Spin conditions in density-matrix bounds: the H₆²⁺ chain at 0.8 Å, (4e, 6o)

The 6 protons lie in order on a line, with the spacing 0.8 Å. H is the Coulomb Hamiltonian of 4 electrons in all 6 orbitals of STO-6G, taken as natural orbitals of the equal average of the lowest ³B₁u and ¹Ag. This finite model is defined by its integrals in double precision, and its lower bounds say nothing about the continuum.

Orbitals (D2h labels; main atomic weights):
1 (ag): σ; H3/H4 1s 59%, H2/H5 1s 33%
2 (b₁u): σ; H2/H5 1s 56%, H1/H6 1s 32%
3 (ag): σ; H1/H6 1s 55%, H3/H4 1s 30%
4 (b₁u): σ*; H3/H4 1s 60%, H1/H6 1s 38%
5 (ag): σ*; H2/H5 1s 52%, H1/H6 1s 38%
6 (b₁u): σ*; H2/H5 1s 43%, H1/H6 1s 30%

The determinant Φ with occupations |211000⟩ and unpaired spins up lies at −1.9390 hartree. E is H's lowest triplet eigenvalue, in millihartree (mEh) from there, and −E will be called the correlation energy. How much does each way of imposing the spin tighten the lower bound, and can the bounds order the triplet and the singlet of this H?

Energy bounds are rounded outwards (lower ones down, upper ones up). The gaps and percentages that follow come from the printed numbers, and are rounded up where marked ≤.

⟨H⟩ is linear in the one- and two-electron density matrices (the moments), so its minimum under conditions that every state obeys is a lower bound, here certified in interval arithmetic. The minimizing moments are called the optimum. With annihilators a, occupations n = a†a and their total N, ⟨B†B⟩ ≥ 0 for any linear combination B of monomials aa (D), a†a† (Q) or a†a (G). For aaa (T1) or a†aa (T2), the three-electron terms cancel in ⟨B†B + BB†⟩ ≥ 0. T2′ is ⟨B†B + CC†⟩ ≥ 0, where C is of type a†aa and B adds single annihilators to it.

Full CI (54 ³B₁u functions) gives a state Ψ with the leading weights |211000⟩ 0.957, |120100⟩ 0.018, |112000⟩ 0.0053, |011200⟩ 0.0038, |102100⟩ 0.0037, |021100⟩ 0.0030 and occupations 1.953, 1.013, 0.989, 0.038, 0.005, 0.001. Ψ proves E ≤ −47.466 and is numerically exact, so a lower bound's gap to that is its own slack. The lowest singlet (¹Ag, led by |220000⟩ 0.937, |202000⟩ 0.031) is at most −214.878 and the lowest quintet (⁵Ag, led by |111100⟩ 0.930, |111001⟩ 0.068) is at most 485.2.

With only ⟨X(N − 4)⟩ = 0, for X = 1 or a†a, every spin is admitted, so the singlet caps the bound at −214.878. ⟨X(S_z − 1)⟩ = 0 admits every S ≥ 1. ⟨S²⟩ = 2 on spin-averaged moments admits mixtures, such as 2/3 singlet and 1/3 quintet (2/3×0 + 1/3×6 = 2). Those trial states give 2/3×(−214.878) + 1/3×485.2 ≈ 18.5, which is above E, so this mixture does no harm. One can also fix ⟨S²⟩ together with any S_z of the triplet. In the top component, S_z = 1, which is Ψ's and has 3 ↑ and 1 ↓ electrons, ⟨S₋S₊⟩ = 2 − 1×2 = 0, so ⟨XS₊⟩ = 0 as well.

Lower bounds on E, with gaps over the correlation energy:
imposed | moments | DQG | DQG+T1 | DQG+T1+T2′ | seconds | ⟨S²⟩ at DQG
no spin | 201 | −217.8 (359%) | −216.5 (356%) | −214.9 (353%) | 0.09/0.2/0.8 | 0.00
S², averaged | 201 | −56.15 (18%) | −51.68 (8.9%) | −48.321 (1.8%) | 0.1/0.2/0.8 | 2.00
S_z = 1 alone | 498 | −47.941 (1.0%) | −47.516 (0.11%) | −47.467 (≤ 0.0022%) | 0.4/0.7/3.4 | 2.00
S², S_z = 0 | 498 | −54.74 (15%) | −50.65 (6.7%) | −47.848 (0.80%) | 0.3/0.5/3.2 | 2.00
S², S_z = 1, S₊ | 498 | −47.922 (0.96%) | −47.514 (0.10%) | −47.467 (≤ 0.0022%) | 0.4/0.7/3.1 | 2.00

The top component closes 95% of the averaged DQG gap.

Even in the top component, the DQG optimum violates T1, for example on orbitals 1, 2, 3 [σ] and 4, 5, 6 [σ*]. Take B₁ = a₄↑a₂↑a₁↑, B₂ = a₅↑a₃↑a₁↑ and B₃ = a₆↑a₃↑a₂↑ (braces are anticommutators).
rounded mean of | Ψ | DQG
{B₁†, B₁} = n₁↑n₂↑n₄↑ + (1−n₁↑)(1−n₂↑)(1−n₄↑) = 1 − n₁↑ − n₂↑ − n₄↑ + n₁↑n₂↑ + n₁↑n₄↑ + n₂↑n₄↑ | 0.01864 | 0.01879
{B₂†, B₂} = n₁↑n₃↑n₅↑ + (1−n₁↑)(1−n₃↑)(1−n₅↑) | 0.00192 | 0.00156
{B₃†, B₃} = n₂↑n₃↑n₆↑ + (1−n₂↑)(1−n₃↑)(1−n₆↑) | 0.00101 | 0.00096
{B₁†, B₂} = [n₁↑ + (1−n₁↑)]a†₂↑a†₄↑a₅↑a₃↑ = a†₂↑a†₄↑a₅↑a₃↑ | −0.00494 | −0.00504
{B₁†, B₃} = −[n₂↑ + (1−n₂↑)]a†₁↑a†₄↑a₆↑a₃↑ = −a†₁↑a†₄↑a₆↑a₃↑ | 0.00104 | 0.00095
{B₂†, B₃} = [n₃↑ + (1−n₃↑)]a†₁↑a†₅↑a₆↑a₂↑ = a†₁↑a†₅↑a₆↑a₂↑ | −0.00089 | −0.00110
For B = B₁ + 3B₂ + 2B₃, the last column gives ⟨B†B + BB†⟩ = 0.01879 + 9×0.00156 + 4×0.00096 − 6×0.00504 + 4×0.00095 − 12×0.00110 = −0.00297, against 0.00380 in Ψ. Alone, this 3×3 block gives E ≥ −47.868, closing 12% of the gap.

There too, the DQG optimum violates T2, for example on orbitals 1, 2, 3 [σ] and 4, 5, 6 [σ*]. Take B₁ = a†₁↓a₆↑a₄↑, B₂ = a†₃↓a₆↑a₂↑, B₃ = a†₃↓a₅↑a₁↑ and B₄ = a†₄↓a₅↑a₂↑, with {B₁†, B₃} = {B₁†, B₄} = 0.
rounded mean of | Ψ | DQG
{B₁†, B₁} = (1−n₁↓)n₄↑n₆↑ + n₁↓(1−n₄↑)(1−n₆↑) = n₁↓ − n₁↓n₄↑ − n₁↓n₆↑ + n₄↑n₆↑ | 0.95756 | 0.95681
{B₂†, B₂} = n₂↑(1−n₃↓)n₆↑ + (1−n₂↑)n₃↓(1−n₆↑) | 0.00433 | 0.00431
{B₃†, B₃} = n₁↑(1−n₃↓)n₅↑ + (1−n₁↑)n₃↓(1−n₅↑) | 0.00262 | 0.00258
{B₄†, B₄} = n₂↑(1−n₄↓)n₅↑ + (1−n₂↑)n₄↓(1−n₅↑) | 0.00181 | 0.00165
{B₁†, B₂} = −[n₆↑ + (1−n₆↑)]a†₃↓a†₄↑a₂↑a₁↓ = −a†₃↓a†₄↑a₂↑a₁↓ | −0.05903 | −0.05942
{B₂†, B₃} = [(1−n₃↓) + n₃↓]a†₂↑a†₆↑a₅↑a₁↑ = a†₂↑a†₆↑a₅↑a₁↑ | −0.00089 | −0.00110
{B₂†, B₄} = −[n₂↑ + (1−n₂↑)]a†₄↓a†₆↑a₅↑a₃↓ = −a†₄↓a†₆↑a₅↑a₃↓ | 0.00043 | 0.00049
{B₃†, B₄} = −[n₅↑ + (1−n₅↑)]a†₁↑a†₄↓a₃↓a₂↑ = −a†₁↑a†₄↓a₃↓a₂↑ | 0.00035 | 0.00034
For B = B₁ + 15B₂ + 7B₃ − 6B₄, the last column gives ⟨B†B + BB†⟩ = 0.95681 + 225×0.00431 + 49×0.00258 + 36×0.00165 − 30×0.05942 − 210×0.00110 − 180×0.00049 − 84×0.00034 = −0.01798, against 0.06075 in Ψ. Alone, this 4×4 block gives E ≥ −47.919, closing 0.7% of the gap.

With averaged moments, the DQG optimum violates T1, for example on orbitals 1, 2, 3 [σ] and 4 [σ*]. Take B₁ = a₄↓a₄↑a₂↑, B₂ = a₄↑a₃↓a₁↑ and B₃ = a₄↑a₃↑a₁↓.
rounded mean of | averaged Ψ | DQG
{B₁†, B₁} = n₂↑n₄↑n₄↓ + (1−n₂↑)(1−n₄↑)(1−n₄↓) = 1 − n₂↑ − n₄↑ − n₄↓ + n₂↑n₄↑ + n₂↑n₄↓ + n₄↑n₄↓ | 0.4857 | 0.4806
{B₂†, B₂} = n₁↑n₃↓n₄↑ + (1−n₁↑)(1−n₃↓)(1−n₄↑) | 0.0090 | 0.0060
{B₃†, B₃} = n₁↓n₃↑n₄↑ + (1−n₁↓)(1−n₃↑)(1−n₄↑) | 0.0067 | 0.0058
{B₁†, B₂} = −[n₄↑ + (1−n₄↑)]a†₂↑a†₄↓a₃↓a₁↑ = −a†₂↑a†₄↓a₃↓a₁↑ | −0.0456 | −0.0409
{B₁†, B₃} = −[n₄↑ + (1−n₄↑)]a†₂↑a†₄↓a₃↑a₁↓ = −a†₂↑a†₄↓a₃↑a₁↓ | 0.0242 | 0.0211
{B₂†, B₃} = [n₄↑ + (1−n₄↑)]a†₁↑a†₃↓a₃↑a₁↓ = a†₁↑a†₃↓a₃↑a₁↓ | 0.0003 | 0.0044
For B = B₁ + 6B₂ − 5B₃, the last column gives ⟨B†B + BB†⟩ = 0.4806 + 36×0.0060 + 25×0.0058 − 12×0.0409 − 10×0.0211 − 60×0.0044 = −0.1242, against 0.1700 in the averaged Ψ.

The singlet is bounded with averaged moments and ⟨S²⟩ = 0. With the top component's bounds and the two trial energies, that encloses its height above the triplet.
conditions | singlet ≥ | at least | at most
DQG | −217.19 | −217.19 − (−47.466) = −169.724 | −214.878 − (−47.922) = −166.956
DQG+T1 | −216.102 | −216.102 − (−47.466) = −168.636 | −214.878 − (−47.514) = −167.364
DQG+T1+T2′ | −214.897 | −214.897 − (−47.466) = −167.431 | −214.878 − (−47.467) = −167.411
DQG proves that the singlet is the lower of the two in these orbitals, and the last rung pins the splitting to a width of 0.020, or 0.012% of the trial energies' difference.